Casimir bounds for Ni₇ as a three-bladed propeller of triangles

All 7 sites are Ni²⁺ (s = 1). H = Σ J Sᵢ·Sⱼ over 9 bonds (model values, cm⁻¹):
J = 8 on 1–2, 1–3, 1–4, 1–5, 1–6, 1–7
J = 4 on 2–3, 4–5, 6–7
Bound E₀, the lowest of its 2187 energies, by splitting H into solvable pieces.

Bounds are rounded outwards (lower ones down, upper ones up). Gaps, the slack and its shares come from the printed numbers.

If H is a sum of pieces, E₀ is at least the sum of their lowest eigenvalues. S(A) sums the spins on the sites A, so S(A)² = Σ s(s+1) + 2Σ Sᵢ·Sⱼ. Two such spins of sizes a and b, coupled to c (written a ⊗ b → c), have S(A)·S(B) = [c(c+1) − a(a+1) − b(b+1)]/2. Images are under the 48 symmetries generated by (6 7), (4 5), (4 6)(5 7), (2 3) and (2 4)(3 5).

Minimizing each bond, E₀ ≥ −6×8×1×(1 + 1) − 3×4×1×(1 + 1) = −120. That would need S₁·S(2…7) = −6×2 = −12, below its minimum −7.

A star is a site with some of its neighbours. A linear program shares the couplings among stars:
  6 S₁·S(2…7) ≥ −6×1×(6 + 1) = −42
  2 S₂·S(1,3) ≥ −2×1×(2 + 1) = −6; likewise S₃·S(1,2), S₄·S(1,5), S₅·S(1,4), S₆·S(1,7) and S₇·S(1,6)
Pairs in several pieces get their full J: 6 + 2 = 8 on 1–2; 2×2 = 4 on 2–3 (and pairs equivalent by symmetry). So E₀ ≥ −42 − 6×6 = −78. No weights do better: ⟨Sᵢ·Sⱼ⟩ = −7/6 on 1–2, 1–3, 1–4, 1–5, 1–6, 1–7; −11/6 on 2–3, 4–5, 6–7 obeys all such inequalities at this energy. But it makes S(1,2,3)² = 6 + 2×(−2×7/6 − 11/6) = −7/3, below its minimum 0.

Adding triangles:
  4 S₁·S(2…7) ≥ −4×1×(6 + 1) = −28
  2 S(1,2,3)² ≥ 0; likewise S(1,4,5)² and S(1,6,7)²
Pairs in several pieces get their full J: 2×4 = 8 on 1–2 (and pairs equivalent by symmetry). Subtract the squares' s(s+1) terms, 18×2 = 36. So E₀ ≥ −28 − 36 = −64.

S(A)², S(B)² and S(A)·S(B) commute, so mixed pieces are solvable too, bonded or not:
  8 S₁·S(2…7) + (6/7) S(2…7)² is least at 1 ⊗ 4 → 3: 8×(−5) + (6/7)×20 = −160/7
  −(12/7) S(2,3)·S(4,5) + (4/7) S(2,3)² + (4/7) S(4,5)² is least at 2 ⊗ 2 → 4: −(12/7)×4 + (4/7)×6 + (4/7)×6 = 0 [3 images]
Pairs in several pieces get their full J: 12/7 + 2×8/7 = 4 on 2–3; 12/7 − 12/7 = 0 on 2–4 (and pairs equivalent by symmetry). Subtract the squares' s(s+1) terms, 12×2 = 24. So E₀ ≥ −160/7 − 24 = −328/7.

Any state's mean energy bounds E₀ from above. A collinear state with 2…7 down frustrates 2–3, 4–5, 6–7 and gives −6×8 + 3×4 = −36. In a coupled state Sᵢ acts as gᵢS(A) (projection theorem), with g = 1 at first. Joining A to B adds the energy K times the product S(A)·S(B), where K = Σ J gᵢgⱼ over the bonds between them:
  Align S(2…7) to 6: g = 1/6, inner bonds 3×4×1 = 12.
  S₁ with S(2…7), 1 ⊗ 6 → 5: product (30 − 2 − 42)/2 = −7, K = 6×8×(1/6) = 8, energy −56.
So E₀ ≤ 12 − 56 = −44, with S = 5.

method | certified E₀ | relative gap to −44.000
9 bonds | ≥ −120.000 | 173%
+ 63 stars | ≥ −78.000 | 77%
+ 3 triangles | ≥ −64.000 | 45%
4 pieces as above | ≥ −46.858 | 6.5%
SDP, ⟨O†O⟩ ≥ 0 for O linear in the spins (3 moments, <0.1 s) | ≥ −72.001 | 64%
SDP, O quadratic (20 moments, <0.1 s) | ≥ −46.464 | 5.6%
collinear | ≤ −36.000 | 18%
coupled | ≤ −44.000 | 0
diagonalization (blocks ≤ 105, <0.1 s) | −44.0001 to −43.9999 | <0.001%

Uncertified ⟨Sᵢ·Sⱼ⟩, averaged over images, in one of the degenerate ground states (coupled state in brackets): −0.667 (−1.167) on 1–2, −1.000 (1.000) on 2–3. The last split's slack, −44 + 46.858 = 2.858, divides among its pieces by how far their means in that state (from unrounded correlations) exceed their minima:
piece | mean | minimum | share with images
−(12/7) S(2,3)·S(4,5) + (4/7) S(2,3)² + (4/7) S(4,5)² | 0.57 | 0 | 60%
8 S₁·S(2…7) + (6/7) S(2…7)² | −21.71 | −160/7 | 40%